Casimir inequalities for a spin-(3/2, 1, ½, ½) Heisenberg branched chain with four sites and two pendant spins per cell

Each cell n ∈ ℤ has spins aₙ, bₙ, cₙ and dₙ of lengths 3/2, 1, ½ and ½ (ħ = 1), and

H = Σₙ [aₙ·bₙ + 4 (aₙ·aₙ₊₁ + bₙ·cₙ + bₙ·dₙ)].

Bound the ground-state energy per cell, e, in exact rationals by adding angular momenta.

Bounds and percentage ranges are rounded outwards (lower ends down, upper ends up), but a fraction's decimal after ≈ is rounded to the nearest. The gap and percentages come from the printed bounds.

Averaged over n, let x = ⟨aₙ·bₙ⟩, y = ⟨aₙ·aₙ₊₁⟩ and z = ⟨bₙ·cₙ + bₙ·dₙ⟩/2, so that e = x + 4y + 8z. A block here is two groups of spins, with one coupling inside each and one between them. The pairs in a group of total length A add up to [A(A + 1) − Σs(s + 1)]/2, and groups of lengths A ≥ B have a scalar product in [−B(A + 1), AB]. A block's lowest level, averaged over its images under the lattice's symmetries, is a linear inequality on the means, and a linear program combines these.

Single bonds give x ≥ −5/2, y ≥ −15/4 and z ≥ −1, so e ≥ −5/2 − 15 − 8 = −51/2 = −25.5.

Blocks of three spins:
- b₁·(a₁ + c₁) ≥ −1×(2 + 1), so x + z ≥ −3 (the last optimum had −7/2).
- a₂·(a₁ + a₃) ≥ −3/2×(3 + 1), so y ≥ −3 (was −15/4).
Then e = (x + z) + 4y + 7z ≥ −3 − 12 − 7 = −22. An optimal point is x = −2, y = −3, z = −1.

Blocks of four spins:
- a₂·(a₁ + b₂ + a₃) ≥ −3/2×(4 + 1), so x + 2y ≥ −15/2 (was −8).
Then e = (x + 2y) + 2y + 8z ≥ −15/2 − 6 − 8 = −43/2 = −21.5. An optimal point is x = −3/2, y = −3, z = −1. Such blocks of five or six gain nothing in x, y and z alone.

All two-group blocks of up to six among nine consecutive spins (ordered a₁, b₁, c₁, d₁, a₂, …), with 18 unknowns, stay at −43/2.

From above, take products of blocks in which two groups at full length are coupled to their least total spin. The projection theorem gives the moments, and a bond between blocks has their product. Periods of 1 and 2 cells were searched.
- Single spins, repeated every two cells: point a₁, c₁, d₁, b₂ up and b₁, a₂, c₂, d₂ down. Then x = −3/2, y = −9/4 and z = −1/2, so e ≤ −29/2 = −14.5.
- Pairs, repeated every two cells: couple b₁ with c₁ to total spin ½, pointing down, so that ⟨b₁·c₁⟩ = −1, ⟨bᶻ₁⟩ = −2/3 and ⟨cᶻ₁⟩ = 1/6; likewise b₂ with c₂, pointing up; point a₁, d₁ up and a₂, d₂ down. Then x = −1, y = −9/4 and z = (−2×1 − 2×1/3)/4 = −2/3, so e ≤ −46/3 ≈ −15.3333.
- Up to five spins, repeated every two cells: couple b₁ with c₁ + d₁ (spin 1) to a singlet, so that, for example, ⟨b₁·c₁⟩ = −1; likewise b₂ with c₂ + d₂; point a₁ up and a₂ down. Then x = 0, y = −9/4 and z = −1, so e ≤ −17.

Numerically, weighted clusters of 9 spins certify e ≥ −20.389 (0.2 s for the best cluster tried), and a matrix-product state of bond dimension 32 certifies e ≤ −19.632 (2 s). The gap between the rational bounds −43/2 and −17 is 4.50, about 23% of |e| ≈ 19.632. By the numerical bounds, the rational lower bound's own error is 24 to 42% of that gap.

The matrix-product state has x = −0.665, y = −2.796 and z = −0.973 (uncertified). Its excess over −43/2, which includes its own error, is the sum of each inequality's slack times its multiplier:

inequality | slack | multiplier | product
x + 2y ≥ −15/2 | 1.243 | 1 | 1.243
y ≥ −3 | 0.204 | 2 | 0.408
z ≥ −1 | 0.027 | 8 | 0.216

These products, from the rounded means, add up to 1.867.

With coupling J on the y and z bonds, e = x + Jy + 2Jz. Other blocks then matter too:
- b₁·(a₁ + c₁ + d₁) ≥ −1×(5/2 + 1), so x + 2z ≥ −7/2.

J | optimal x, y, z | e ≥
0 to 2/3 | −5/2, −5/2, −1/2 | −5/2 − (7/2)J
2/3 to 8 | −3/2, −3, −1 | −3/2 − 5J